Casimir bounds for Cr₆Fe as a ring of 7

Sites 1…6 are Cr³⁺ (s = 3/2); site 7 is Fe²⁺ (s = 2). H = Σ J Sᵢ·Sⱼ over 7 bonds (model values, cm⁻¹):
J = 12 on 1–2, 2–3, 3–4, 4–5, 5–6
J = 6 on 1–7, 6–7
Bound E₀, the lowest of its 20,480 energies, by splitting H into solvable pieces.

Bounds are rounded outwards (lower ones down, upper ones up). Gaps, the slack and its shares come from the printed numbers.

If H is a sum of pieces, E₀ is at least the sum of their lowest eigenvalues. S(A) sums the spins on the sites A, so S(A)² = Σ s(s+1) + 2Σ Sᵢ·Sⱼ. Two such spins of sizes a and b, coupled to c (written a ⊗ b → c), have S(A)·S(B) = [c(c+1) − a(a+1) − b(b+1)]/2. Images are under (1 6)(2 5)(3 4).

Minimizing each bond, E₀ ≥ −5×12×(3/2)×(3/2 + 1) − 2×6×(3/2)×(2 + 1) = −279. That would need S₁·S(2,7) = −3.75 − 4.5 = −8.25, below its minimum −6.75.

A star is a site with some of its neighbours. A linear program shares the couplings among stars:
  6 S₁·S(2,7) ≥ −6×(3/2)×(7/2 + 1) = −40.5; likewise S₆·S(5,7)
  6 S₂·S(1,3) ≥ −6×(3/2)×(3 + 1) = −36; likewise S₅·S(4,6)
  6 S₃·S(2,4) ≥ −6×(3/2)×(3 + 1) = −36; likewise S₄·S(3,5)
Pairs in several pieces get their full J: 2×6 = 12 on 1–2, 2–3, 3–4 (and pairs equivalent by symmetry). So E₀ ≥ −2×40.5 − 2×36 − 2×36 = −225.

S(A)², S(B)² and S(A)·S(B) commute, so mixed pieces are solvable too, bonded or not:
  −3.05 S₁·S(3,4,5,6) + 1.525 S(3,4,5,6)² is least at 3/2 ⊗ 1 → 5/2: −3.05×1.5 + 1.525×2 = −1.525 [2 images]
  4.3 S(1,6)·S(2,5,7) + 3.05 S(1,6)² + 1.4 S(2,5,7)² is least at 0 ⊗ 0 → 0: 4.3×0 + 3.05×0 + 1.4×0 = 0
  −2.8 S₂·S(4,5,6,7) + 0.85 S(4,5,6,7)² is least at 3/2 ⊗ 3/2 → 3: −2.8×2.25 + 0.85×3.75 = −3.1125 [2 images]
  −1.7 S₇·S(2,3,4,5) + 1.4 S(2,3,4,5)² is least at 2 ⊗ 1 → 3: −1.7×2 + 1.4×2 = −0.6
  2.9 S₂·S(1,3) + 0.7 S(1,3)² is least at 3/2 ⊗ 3 → 3/2: 2.9×(−6) + 0.7×12 = −9 [2 images]
  −3.1 S₃·S(1,5) + 0.775 S(1,5)² is least at 3/2 ⊗ 3 → 9/2: −3.1×4.5 + 0.775×12 = −4.65 [2 images]
  1.55 S₃·S(2,4) + 0.025 S(2,4)² is least at 3/2 ⊗ 3 → 3/2: 1.55×(−6) + 0.025×12 = −9 [2 images]
  0.05 S₁·S₂ ≥ −0.05×(3/2)×(3/2 + 1) = −0.1875; likewise S₅·S₆
Pairs in several pieces get their full J: 4.3 + 3.05 + 2.9 + 1.7 + 0.05 = 12 on 1–2; 3.05 + 1.7 + 1.4 − 3.05 − 3.1 = 0 on 1–3; 3.05 − 3.05 = 0 on 1–4; 4.3 + 1.55 − 2.8 − 3.05 = 0 on 1–5; 6.1 − 2×3.05 = 0 on 1–6; 4.3 + 1.7 = 6 on 1–7; 3.05 + 2.9 + 2.8 + 1.7 + 1.55 = 12 on 2–3; 3.05 + 2.8 + 0.05 − 2.8 − 3.1 = 0 on 2–4; 2×2.8 − 2×2.8 = 0 on 2–5; 2.8 + 1.7 − 1.7 − 2.8 = 0 on 2–7; 2×3.05 + 2.8 + 2×1.55 = 12 on 3–4; 1.7 − 1.7 = 0 on 3–7 (and pairs equivalent by symmetry). Subtract the squares' s(s+1) terms, 37.8×3.75 + 3.1×6 = 160.35. So E₀ ≥ −2×1.525 − 2×3.1125 − 0.6 − 2×9 − 2×4.65 − 2×9 − 2×0.1875 − 160.35 = −215.9.

Any state's mean energy bounds E₀ from above. A collinear state with 2, 4, 6 down frustrates 1–7 and gives −5×27 − 18 + 18 = −135. In a coupled state Sᵢ acts as gᵢS(A) (projection theorem), with g = 1 at first. Joining A to B adds the energy K times the product S(A)·S(B), where K = Σ J gᵢgⱼ over the bonds between them:
  Align S(1,3) to 3: g = 1/2.
  Align S(4,6) to 3: g = 1/2.
  S(1,3) with S₂, 3 ⊗ 3/2 → 3/2: product (3.75 − 12 − 3.75)/2 = −6, K = 2×12×(1/2) = 12, energy −72; g scales by (12 − 6)/3.75 = 8/5 and −3/5.
  S(4,6) with S₅, 3 ⊗ 3/2 → 3/2: product (3.75 − 12 − 3.75)/2 = −6, K = 2×12×(1/2) = 12, energy −72; g scales by (12 − 6)/3.75 = 8/5 and −3/5.
  S(1,2,3) with S(4,5,6), 3/2 ⊗ 3/2 → 1: product (2 − 3.75 − 3.75)/2 = −2.75, K = 12×(4/5)×(4/5) = 7.68, energy −21.12; g scales by 1/2 and 1/2.
  S(1…6) with S₇, 1 ⊗ 2 → 1: product (2 − 2 − 6)/2 = −3, K = 2×6×(2/5) = 4.8, energy −14.4.
So E₀ ≤ −2×72 − 21.12 − 14.4 = −179.52, with S = 1.

method | certified E₀ | relative gap to −202.38
7 bonds | ≥ −279.00 | 38%
+ 7 stars | ≥ −225.00 | 11%
14 pieces as above | ≥ −215.90 | 6.7%
best mixed pieces found (0.2 s) | ≥ −213.62 | 5.6%
SDP, ⟨O†O⟩ ≥ 0 for O linear in the spins (12 moments, <0.1 s) | ≥ −255.26 | 26%
SDP, O quadratic (135 moments, 0.2 s) | ≥ −205.49 | 1.5%
collinear | ≤ −135.00 | 33%
coupled | ≤ −179.52 | 11%
diagonalization (blocks ≤ 490, 0.5 s) | −202.39 to −202.38 | 0

Uncertified ⟨Sᵢ·Sⱼ⟩, averaged over images, in the ground state (coupled state in brackets): −2.52 (−3.00) on 1–2, −3.50 (−1.20) on 1–7, −2.99 (−3.00) on 2–3, −2.35 (−1.76) on 3–4. The last split's slack, −202.38 + 215.9 = 13.52, divides among its pieces by how far their means in that state (from unrounded correlations) exceed their minima:
piece | mean | minimum | share with images
−3.1 S₃·S(1,5) + 0.775 S(1,5)² | −3.33 | −4.65 | 20%
−3.05 S₁·S(3,4,5,6) + 1.525 S(3,4,5,6)² | −0.23 | −1.525 | 19%
−2.8 S₂·S(4,5,6,7) + 0.85 S(4,5,6,7)² | −2.12 | −3.1125 | 15%
1.55 S₃·S(2,4) + 0.025 S(2,4)² | −8.02 | −9 | 14%
4.3 S(1,6)·S(2,5,7) + 3.05 S(1,6)² + 1.4 S(2,5,7)² | 1.86 | 0 | 14%
−1.7 S₇·S(2,3,4,5) + 1.4 S(2,3,4,5)² | 0.93 | −0.6 | 11%
2.9 S₂·S(1,3) + 0.7 S(1,3)² | −8.58 | −9 | 6%
0.05 S₁·S₂ | −0.126 | −0.1875 | 1%

Diagonalization finds S = 0 for the ground state, not the coupled state's 1. It puts other total spins, led by 1, above −201.71, so at least 0.67 cm⁻¹ higher.